Bottom of the lowest band, from local energies, in a body-centred orthorhombic lattice with space group I2₁2₁2₁

A particle in the infinite continuum has H = −∇² + V, where

V = −3 C₁ + 3 C₂ + 2 C₃
C₁ = sin x cos y
C₂ = cos x sin z
C₃ = sin y cos z

The coordinates are the phases bᵢ·r of the conventional cell's reciprocal basis, so ∇² = ∂x² + 1.5∂y² + 2∂z², with energies in units of ħ²b₁²/2m. Reciprocal vectors G = (h, j, l) have integer entries with h + j + l even, and |G|² = h² + 1.5j² + 2l². Bound the least energy E₀, which is measured from V's mean.

Bounds are rounded outwards (lower ones down, upper ones up). Percentages come from the printed numbers.

Term by term V ≥ −(3×1 + 3×1 + 2×1) = −8, and subdividing the cell proves V ≥ v = −4.25. To improve on E₀ ≥ −4.25, write H = (∇ + ∇S)†·(∇ + ∇S) + ε, with S real and periodic. Here ε = V + ∇²S − |∇S|² is the local energy of exp(−S). The first term is nonnegative and annihilates exp(−S), so min ε ≤ E₀ ≤ max ε (Barta).

Build S from C₁, C₂ and C₃. Each symmetrized wave C below has −∇²C = tC, so its coefficient in ∇Cᵢ·∇Cⱼ is that in CᵢCⱼ times (tᵢ + tⱼ − t)/2.

wave | t | size at most
C₁ | 2.5 | 1
C₂ | 3 | 1
C₃ | 3.5 | 1
C₄ = cos 2x | 4 | 1
C₅ = cos 2y | 6 | 1
C₆ = sin 2x cos y sin z | 7.5 | 1
C₇ = cos 2z | 8 | 1
C₈ = sin x sin 2y cos z | 9 | 1
C₉ = cos 2x cos 2y | 10 | 1
C₁₀ = cos x sin y sin 2z | 10.5 | 1
C₁₁ = cos 2x cos 2z | 12 | 1
C₁₂ = cos 2y cos 2z | 14 | 1

C₁² = 1/4 − (1/4) C₄ + (1/4) C₅ − (1/4) C₉, so |∇C₁|² = 5/8 − (1/8) C₄ − (1/8) C₅ + (5/8) C₉
C₁C₂ = (1/2) C₆, so ∇C₁·∇C₂ = −(1/2) C₆
C₁C₃ = (1/2) C₈, so ∇C₁·∇C₃ = −(3/4) C₈
C₂² = 1/4 + (1/4) C₄ − (1/4) C₇ − (1/4) C₁₁, so |∇C₂|² = 3/4 + (1/4) C₄ + (1/4) C₇ + (3/4) C₁₁
C₂C₃ = (1/2) C₁₀, so ∇C₂·∇C₃ = −C₁₀
C₃² = 1/4 − (1/4) C₅ + (1/4) C₇ − (1/4) C₁₂, so |∇C₃|² = 7/8 − (1/8) C₅ − (1/8) C₇ + (7/8) C₁₂

For S = s₁C₁ + s₂C₂ + s₃C₃, ε has mean −0.625 s₁² − 0.75 s₂² − 0.875 s₃², and its terms include C₁ times −3 − 2.5 s₁, C₂ times 3 − 3 s₂ and C₃ times 2 − 3.5 s₃.

The coefficients −1.2, 1 and 4/7 would make ∇²S cancel V. Tuned for a term-by-term estimate, S = −0.52 C₁ + 0.38 C₂ + 0.54 C₃ gives
ε = −0.53245 − 1.7 C₁ + 1.86 C₂ + 0.11 C₃ − 0.0023 C₄ + 0.07025 C₅ − 0.1976 C₆ + 0.00035 C₇ − 0.4212 C₈ − 0.169 C₉ + 0.4104 C₁₀ − 0.1083 C₁₁ − 0.25515 C₁₂.
The waves add up to at most 5.305 in size, so E₀ ≥ −5.84, which is no better than v.

Tuned for the true minimum, S = −0.68 C₁ + 0.6 C₂ + 0.34 C₃ gives
ε = −0.66015 − 1.3 C₁ + 1.2 C₂ + 0.81 C₃ − 0.0322 C₄ + 0.07225 C₅ − 0.408 C₆ − 0.07555 C₇ − 0.3468 C₈ − 0.289 C₉ + 0.408 C₁₀ − 0.27 C₁₁ − 0.10115 C₁₂.
Subdivision proves −1.92 ≤ ε ≤ 1.8 everywhere.

Since min ε is concave in S, it can be maximized numerically, and then proved by subdivision. The listed waves join S in order of their terms' sizes in the last ε above. The shortfall is measured from the upper end of −1.4354 ≤ E₀ ≤ −1.4353, which Ritz's method and a Schur complement give in 609 fully symmetric functions (the ground state is positive, so it has that symmetry).

waves in S | rounded coefficients of C₁, C₂, C₃ | E₀ ≥ | relative shortfall | time
C₁, C₂ and C₃ | −0.68, 0.60, 0.34 | −1.917 | 34% | 0.1 s
+ C₆, C₁₀ | −0.63, 0.55, 0.32 | −1.879 | 31% | 0.4 s
+ C₈, C₉, C₁₁ | −0.86, 0.74, 0.41 | −1.604 | 12% | 3.7 s
+ C₄, C₅, C₇, C₁₂ | −0.88, 0.77, 0.43 | −1.527 | 6.4% | 0.5 s
+ 12 more from the previous row's ε | −0.91, 0.77, 0.45 | −1.501 | 4.6% | 0.7 s
+ 24 more from the previous row's ε | −0.95, 0.81, 0.47 | −1.467 | 2.2% | 1.8 s

Add one wave to C₁, C₂ and C₃ and optimize again, for six of the nine others. C₆ with a rounded coefficient of 0.053 gives E₀ ≥ −1.885 (removing 6.6% of the shortfall), C₉ with −0.020 gives −1.761 (32%), C₁₁ with −0.022 gives −1.786 (27%) and C₁₂ with −0.014 gives −1.809 (22%). C₈ and C₁₀ each remove little or nothing.

Second-order perturbation theory gives −3²×(1/4)/2.5 − 3²×(1/4)/3 − 2²×(1/4)/3.5 ≈ −1.936, which is provably too low, by about 35% of |E₀|.